Lattice gas on the lattice of A15 chains, with V₁, V₂ and V₃

The infinite lattice of A15 chains has sites (0,2,−1), (2,−1,0), (2,1,0), (0,2,1), (−1,0,2), (1,0,2), repeated with periods (4,0,0), (0,4,0) and (0,0,4), with metric R² = x² + y² + z². Each site has an occupation n = 0 or 1, and H = Σ V nᵢnⱼ, counting each pair once, with couplings labelled by symmetry class.

class | R² | example | pairs per site
1 | 4 | (2,−1,0) to (2,1,0) | 1
2 | 6 | (2,1,0) to (0,2,1) | 4
3 | 14 | (−2,1,0) to (1,0,2) | 8

Bound the least energy per site E₀ at each density θ from 0 to 1/2, for (V₁, V₂, V₃) = (−4, 3, 1), (20, 15, −9) and (10, 5, 4).

With spatial averages θ = ⟨n⟩ and P = ⟨nᵢnⱼ⟩, the energy per site is E = V₁P₁ + 4V₂P₂ + 8V₃P₃. An inequality that holds in every state of a small cluster can be averaged over all the cluster's symmetry images. That makes it a linear constraint on these moments in any configuration, periodic or not. Below, a, b, c, … are the values on a cluster's sites, in order, and brackets give the classes of their pairs. Coexisting domains of two structures attain the chord between their points (θ, E). Kanamori's method proves a chord to be E₀ by writing E minus the chord as a sum of nonnegative terms.

For (−4, 3, 1), E = −4P₁ + 12P₂ + 8P₃. A search of periodic cells suggests these structures, with moments (θ, P₁, P₂, P₃):
I: the empty lattice; (0, 0, 0, 0); E = 0
II: particles only where z ≡ 1 mod 2 (6-site cell, space group P4₂/mmc); (1/3, 1/3, 0, 0); E = −4/3
III: vacancies only where x ≡ 1 mod 2 (6-site cell, space group P4₂/mmc); (2/3, 2/3, 1/3, 1/3); E = 4

On the triangle a (2,−1,0), b (2,1,0), c (0,2,1) [ab in class 1; bc in 2; ac in 3], the integer N = a−b+c has ⟨N⟩ = θ and ⟨N²⟩ = 3θ − 2P₁ − 2P₂ + 2P₃, so N(N−1) ≥ 0 gives L₁ = θ − P₁ − P₂ + P₃ ≥ 0.
Chord I–II is exact, as E + 4θ = 4L₁ + 16P₂ + 4P₃ ≥ 0.
On the equilateral triangle a (0,2,−1), b (−2,−1,0), c (1,0,2) [all pairs in class 3], (a+b+c−1)(a+b+c−2) ≥ 0 gives L₂ = 1 − 3θ + 3P₃ ≥ 0.
On (2,1,0), (0,2,1), (1,0,2) [all pairs in class 2], (a+b+c−1)(a+b+c−2) ≥ 0 gives L₃ = 1 − 3θ + 3P₂ ≥ 0.
Chord II–III is exact, as E − (16θ − 20/3) = 4L₁ + (4/3)L₂ + (16/3)L₃ ≥ 0.

So at chemical potential μ the ground state has θ = 1/3 for −4 < μ < 16. A linear program at fixed θ also bounds E₀, starting from the range that the one-site moment leaves each term alone (Fréchet's inequalities). At the θ of II these already give E₀ ≥ −4/3, which it attains. The L add nothing there.

For (20, 15, −9), E = 20P₁ + 60P₂ − 72P₃. The candidates are:
I: θ = 0, E = 0
IV: particles only at (1,0,−2), (−2,−1,0), (2,5,0), (0,2,1), (3,0,2), (0,−2,3), with periods (4,4,4), (4,−4,4), (−4,4,4) (24-site cell, space group I-43d); (1/4, 0, 0, 1/8); E = −9
V: particles only at (1,0,−2), (0,2,−1), (2,−1,0), (0,2,1), (1,0,2), (2,1,4), with periods (4,0,0), (0,4,4), (0,4,−4) (12-site cell, space group P-42₁m); (1/2, 1/6, 1/6, 1/3); E = −32/3

On (−2,−1,0), (0,2,1), (1,0,2) [bc in 2; ab, ac in 3], (b+c−a)(b+c−a−1) ≥ 0 gives L₄ = θ + P₂ − 2P₃ ≥ 0.
Chord I–IV is exact, as E + 36θ = 36L₄ + 20P₁ + 24P₂ ≥ 0.
On (2,−1,0), (2,1,0), (−1,0,2) [ab in 1; ac, bc in 3], (a+b−c)(a+b−c−1) ≥ 0 gives L₅ = θ + P₁ − 2P₃ ≥ 0.
On the tetrahedron a (2,−1,0), b (2,1,0), c (1,0,2), d (3,0,2) [ab, cd in 1; ac, ad, bc, bd in 2], N = a+b+c+d has ⟨N⟩ = 4θ and ⟨N²⟩ = 4θ + 4P₁ + 8P₂, so (N−1)(N−2) ≥ 0 gives L₆ = 1 − 4θ + 2P₁ + 4P₂ ≥ 0.
Chord IV–V is exact, as E − (−(20/3)θ − 22/3) = (92/3)L₄ + (16/3)L₅ + (22/3)L₆ ≥ 0.
So θ = 1/4 for −36 < μ < −20/3. At θ = 1/2 the linear program's bound, with Fréchet's inequalities always kept, drops from −32/3 to −16 without L₄ and −12 without L₅. No other single L matters there.

For (10, 5, 4), E = 10P₁ + 20P₂ + 32P₃. The candidates are:
I: θ = 0, E = 0
VI: particles only where y ≡ 3 mod 4 (6-site cell, space group P-4m2); (1/6, 0, 0, 0); E = 0
II: θ = 1/3, E = 10/3
VII: particles only where z ≡ 1, 2 mod 4 (6-site cell, space group Pmm2); (1/2, 1/3, 1/6, 1/6); E = 12

Chord I–VI is exact, as E = 10P₁ + 20P₂ + 32P₃ ≥ 0.
On a (0,2,−1), b (2,−1,0), c (2,1,0), d (0,2,1), e (−1,0,2), f (1,0,2) [ad, bc, ef in 1; ac, bf, cd, cf, de, df in 2; ab, ae, af, bd, be, ce in 3], N = a+b+c+d+e+f has ⟨N⟩ = 6θ and ⟨N²⟩ = 6θ + 6P₁ + 12P₂ + 12P₃, so (N−1)(N−2) ≥ 0 gives L₇ = 1 − 6θ + 3P₁ + 6P₂ + 6P₃ ≥ 0.
Chord VI–II is exact, as E − (20θ − 10/3) = (10/3)L₇ + 12P₃ ≥ 0.
On the sites of L₇, N = a+b+c+d+e+f has ⟨N⟩ = 6θ and ⟨N²⟩ = 6θ + 6P₁ + 12P₂ + 12P₃, so (N−2)(N−3) ≥ 0 gives L₈ = 1 − 4θ + P₁ + 2P₂ + 2P₃ ≥ 0.
Chord II–VII is exact, as E − (52θ − 14) = 4L₂ + 10L₈ ≥ 0.
So θ = 1/6 for 0 < μ < 20 and θ = 1/3 for 20 < μ < 52.

The searches whose results were kept took 0.01 s, with candidate clusters and inequalities already listed.